Ground-state bootstrap of a soft mode with three components

On the whole of ℝ³, with ħ = 1, H = ½(p_x² + p_y² + p_z²) + V and
  V = 2(x² + y² + z²) + (x² + y² + z²)² + (x²y² + x²z² + y²z²) + 0.5(x² + y² + z²)³ + 0.25x − 0.5xyz.
Bound the ground energy E₀ on both sides.

Bounds, including derived ones, are rounded outwards (lower ones down, upper ones up). Widths, growth factors and percentages come from the printed numbers, and keep two significant digits.

Expanded, V = 0.5x⁶ + 1.5x⁴y² + 1.5x⁴z² + 1.5x²y⁴ + 3x²y²z² + 1.5x²z⁴ + 0.5y⁶ + 1.5y⁴z² + 1.5y²z⁴ + 0.5z⁶ + x⁴ + 3x²y² + 3x²z² + y⁴ + 3y²z² + z⁴ − 0.5xyz + 2x² + 2y² + 2z² + 0.25x. The ground state is invariant under (y, z) → (−y, −z) and (y, z) → (z, y). The partial derivatives of V are
  V_x = 3x⁵ + 6x³y² + 6x³z² + 3xy⁴ + 6xy²z² + 3xz⁴ + 4x³ + 6xy² + 6xz² − 0.5yz + 4x + 0.25
  V_y = 3x⁴y + 6x²y³ + 6x²yz² + 3y⁵ + 6y³z² + 3yz⁴ + 6x²y + 4y³ + 6yz² − 0.5xz + 4y
  V_z = 3x⁴z + 6x²y²z + 6x²z³ + 3y⁴z + 6y²z³ + 3z⁵ + 6x²z + 6y²z + 4z³ − 0.5xy + 4z
Stationarity, ⟨[H, O]⟩ = 0, gives
  O = xp_x: ⟨p_x²⟩ = 3⟨x⁶⟩ + 6⟨x⁴y²⟩ + 6⟨x⁴z²⟩ + 3⟨x²y⁴⟩ + 6⟨x²y²z²⟩ + 3⟨x²z⁴⟩ + 4⟨x⁴⟩ + 6⟨x²y²⟩ + 6⟨x²z²⟩ − 0.5⟨xyz⟩ + 4⟨x²⟩ + 0.25⟨x⟩
  O = yp_y: ⟨p_y²⟩ = 3⟨x⁴y²⟩ + 6⟨x²y⁴⟩ + 6⟨x²y²z²⟩ + 3⟨y⁶⟩ + 6⟨y⁴z²⟩ + 3⟨y²z⁴⟩ + 6⟨x²y²⟩ + 4⟨y⁴⟩ + 6⟨y²z²⟩ − 0.5⟨xyz⟩ + 4⟨y²⟩
  O = p_x: 3⟨x⁵⟩ + 6⟨x³y²⟩ + 6⟨x³z²⟩ + 3⟨xy⁴⟩ + 6⟨xy²z²⟩ + 3⟨xz⁴⟩ + 4⟨x³⟩ + 6⟨xy²⟩ + 6⟨xz²⟩ − 0.5⟨yz⟩ + 4⟨x⟩ + 0.25 = 0
So E₀ = ⟨ε⟩, with ε = 2x⁶ + 6x⁴y² + 6x⁴z² + 6x²y⁴ + 12x²y²z² + 6x²z⁴ + 2y⁶ + 6y⁴z² + 6y²z⁴ + 2z⁶ + 3x⁴ + 9x²y² + 9x²z² + 3y⁴ + 9y²z² + 3z⁴ − 1.25xyz + 4x² + 4y² + 4z² + 0.375x.

Every state has ⟨O†O⟩ ≥ 0, and the ground state also has ⟨O†[H, O]⟩ ≥ 0, as O cannot lower its energy. For O = ∂_x + W, with a polynomial W, these are ⟨P⟩ ≥ 0 and ⟨N⟩ ≥ 0, where
  P = xV_x + W² − W_x, N = ½V_xx − 2WV_x + 0.5|∇W|², and likewise in the other variables.

From below:
  O = ∂_x + 0.09 + 2.6x − 0.01x² − 0.01y² − 0.05yz − 0.01z² + 0.58x³ + 0.74xy² + 0.74xz²: P₁ = 3.3364x⁶ + 6.8584x⁴y² + 6.8584x⁴z² + 3.5476x²y⁴ + 7.0952x²y²z² + 3.5476x²z⁴ − 0.0116x⁵ − 0.0264x³y² − 0.058x³yz − 0.0264x³z² − 0.0148xy⁴ − 0.074xy³z − 0.0296xy²z² − 0.074xyz³ − 0.0148xz⁴ + 7.0161x⁴ + 9.8482x²y² + 0.001x²yz + 9.8482x²z² + 0.0001y⁴ + 0.001y³z + 0.0027y²z² + 0.001yz³ + 0.0001z⁴ + 0.0524x³ + 0.0812xy² − 0.76xyz + 0.0812xz² + 9.0182x² − 0.7418y² − 0.009yz − 0.7418z² + 0.738x − 2.5919
  O = ∂_y + 2.6y − 0.01xy − 0.05xz + 0.73x²y + 0.57y³ + 0.74yz²: P₂ = 3.5329x⁴y² + 6.8322x²y⁴ + 7.0804x²y²z² + 3.3249y⁶ + 6.8436y⁴z² + 3.5476y²z⁴ − 0.0146x³y² − 0.073x³yz − 0.0114xy⁴ − 0.057xy³z − 0.0148xy²z² − 0.074xyz³ + 9.7961x²y² + 0.001x²yz + 0.0025x²z² + 6.964y⁴ + 9.848y²z² − 0.052xy² − 0.76xyz − 0.73x² + 9.05y² − 0.74z² + 0.01x − 2.6
  O = ∂_z + 2.6z − 0.05xy − 0.01xz + 0.73x²z + 0.74y²z + 0.57z³: P₃ = 3.5329x⁴z² + 7.0804x²y²z² + 6.8322x²z⁴ + 3.5476y⁴z² + 6.8436y²z⁴ + 3.3249z⁶ − 0.073x³yz − 0.0146x³z² − 0.074xy³z − 0.0148xy²z² − 0.057xyz³ − 0.0114xz⁴ + 0.0025x²y² + 0.001x²yz + 9.7961x²z² + 9.848y²z² + 6.964z⁴ − 0.76xyz − 0.052xz² − 0.73x² − 0.74y² + 9.05z² + 0.01x − 2.6
  ε − 0.501P₁ − 0.502P₂ − 0.502P₃ + 0.002V_x = 0.3284636x⁶ + 0.7904258x⁴y² + 0.7904258x⁴z² + 0.792888x²y⁴ + 1.3365832x²y²z² + 0.792888x²z⁴ + 0.3309002y⁶ + 0.7836176y⁴z² + 0.7836176y²z⁴ + 0.3309002z⁶ + 0.0118116x⁵ + 0.0325556x³y² + 0.10235x³yz + 0.0325556x³z² + 0.0191376xy⁴ + 0.102836xy³z + 0.0416888xy²z² + 0.102836xyz³ + 0.0191376xz⁴ − 0.5150661x⁴ − 0.8528454x²y² − 0.001505x²yz − 0.8528454x²z² − 0.4959781y⁴ − 0.000501y³z − 0.8887447y²z² − 0.000501yz³ − 0.4959781z⁴ − 0.0182524x³ − 0.0025772xy² − 0.1062xyz − 0.0025772xz² + 0.2148018x² + 0.2000218y² + 0.003509yz + 0.2000218z² + 0.003222x + 3.9094419
This is 3.903 plus a sum of squares, whose exact Gram blocks have sizes 6 and 10.
Hence E₀ ≥ 3.903.

From above:
  O = ∂_x + 3.5x: N₄ = −21x⁶ − 42x⁴y² − 42x⁴z² − 21x²y⁴ − 42x²y²z² − 21x²z⁴ − 20.5x⁴ − 33x²y² − 33x²z² + 1.5y⁴ + 3y²z² + 1.5z⁴ + 3.5xyz − 22x² + 3y² + 3z² − 1.75x + 8.125
  O = ∂_y + 3.5y: N₅ = −21x⁴y² − 42x²y⁴ − 42x²y²z² − 21y⁶ − 42y⁴z² − 21y²z⁴ + 1.5x⁴ − 33x²y² + 3x²z² − 20.5y⁴ − 33y²z² + 1.5z⁴ + 3.5xyz + 3x² − 22y² + 3z² + 8.125
  O = ∂_z + 3.5z: N₆ = −21x⁴z² − 42x²y²z² − 42x²z⁴ − 21y⁴z² − 42y²z⁴ − 21z⁶ + 1.5x⁴ + 3x²y² − 33x²z² + 1.5y⁴ − 33y²z² − 20.5z⁴ + 3.5xyz + 3x² + 3y² − 22z² + 8.125
  −ε − 0.16N₄ − 0.16N₅ − 0.16N₆ + 0.01V_x = 1.36x⁶ + 4.08x⁴y² + 4.08x⁴z² + 4.08x²y⁴ + 8.16x²y²z² + 4.08x²z⁴ + 1.36y⁶ + 4.08y⁴z² + 4.08y²z⁴ + 1.36z⁶ + 0.03x⁵ + 0.06x³y² + 0.06x³z² + 0.03xy⁴ + 0.06xy²z² + 0.03xz⁴ − 0.2x⁴ + 1.08x²y² + 1.08x²z² − 0.2y⁴ + 1.08y²z² − 0.2z⁴ + 0.04x³ + 0.06xy² − 0.43xyz + 0.06xz² − 1.44x² − 1.44y² − 0.005yz − 1.44z² − 0.055x − 3.8975
This is −4.6 plus a sum of squares, whose exact Gram blocks have sizes 9 and 6.
Hence E₀ ≤ 4.6.

Give weight 1 to x, y and z and weight 3 to each momentum. Both conditions, for all O up to a total weight, and stationarity, for products of two such O, form a semidefinite program in the moments. Its least and greatest ⟨H⟩ bound E₀, and its duals are checked exactly. The width between the bounds is relative to the zero-point energy, E₀ − min V ≈ 3.95.

constraints | free moments | lower | upper | width | seconds
⟨V⟩ with position moments only | 29 | −0.0078 | none | — | 0.04
weight 3, without ⟨O†[H, O]⟩ ≥ 0 | 28 | 3.914 | none | — | 0.07
weight 3 (23 operators) | 37 | 3.914 | 4.18 | 0.067 | 0.1
weight 4 (47 operators) | 85 | 3.9337 | 3.9447 | 0.0028 | 0.7
weight 5 (86 operators) | 159 | 3.94199 | 3.942357 | 9.3×10⁻⁵ | 4
weight 6 (150 operators) | 259 | 3.9422644 | 3.9422700 | 1.4×10⁻⁶ | 29

Trial states give E₀ ≤ 3.957 (Hartree product) and E₀ ≤ 3.9422673 (24 oscillator states a variable). The bootstrap's upper bound passes the first at weight 4.

With constraints left out at weight 4, each bound's distance from the opposite end of the best interval, [3.9422644, 3.9422673], grows by the factor in brackets:

restriction | lower | upper
no O above weight 3 mixes variables | 3.914 (×3.3) | 4.17 (×94)
no O above weight 3 mixes three variables | 3.9336 (×1.0) | 3.9473 (×2.1)
⟨O†O⟩ only without momenta | 1.88 (×240) | 4.49 (×220)
⟨O†[H, O]⟩ ≥ 0 only to weight 3, stationarity kept | 3.915 (×3.2) | 3.9447 (×1.0)
no O of weight 4 acts on x | 3.914 (×3.3) | 4.16 (×89)

The same constraints bound other means. The further columns are uncertified.

mean of | certified at weight 4 | a loose optimum at weight 3, without ⟨O†[H, O]⟩ ≥ 0 | Hartree product state
x | [−0.0267, −0.0244] | −0.026 | −0.025
x² | [0.1589, 0.1610] | 0.16 | 0.16
y² | [0.1584, 0.1602] | 0.16 | 0.16
x²y² | [0.0235, 0.0250] | 0.025 | 0.025
yz | [−0.0009, 0.0008] | 0 within 10⁻⁴ | 0 within 10⁻⁴
x⁴ | [0.0723, 0.0765] | 0.078 | 0.071
p_x² | [1.575, 1.587] | 1.56 | 1.59

O = y − z − 0.05x²y + 0.05x²z − 0.03y³ + 0.05y²z − 0.05yz² + 0.03z³ has zero mean, ⟨O[H, O]⟩ ≤ 0.9418 and ⟨O²⟩ ≥ 0.2982, so E₁ − E₀ ≤ 3.159 (diagonalization gives 3.117). The variance of x is at least 0.158, so the dipole sum rule makes its polarizability at least 4 × 0.158² ≥ 0.099. A Gaussian with variances 0.16, 0.16 and 0.16, centred at (−0.02, 0, 0), gives E₀ ≤ 3.9767, above the best upper bound by 0.87% of the zero-point energy.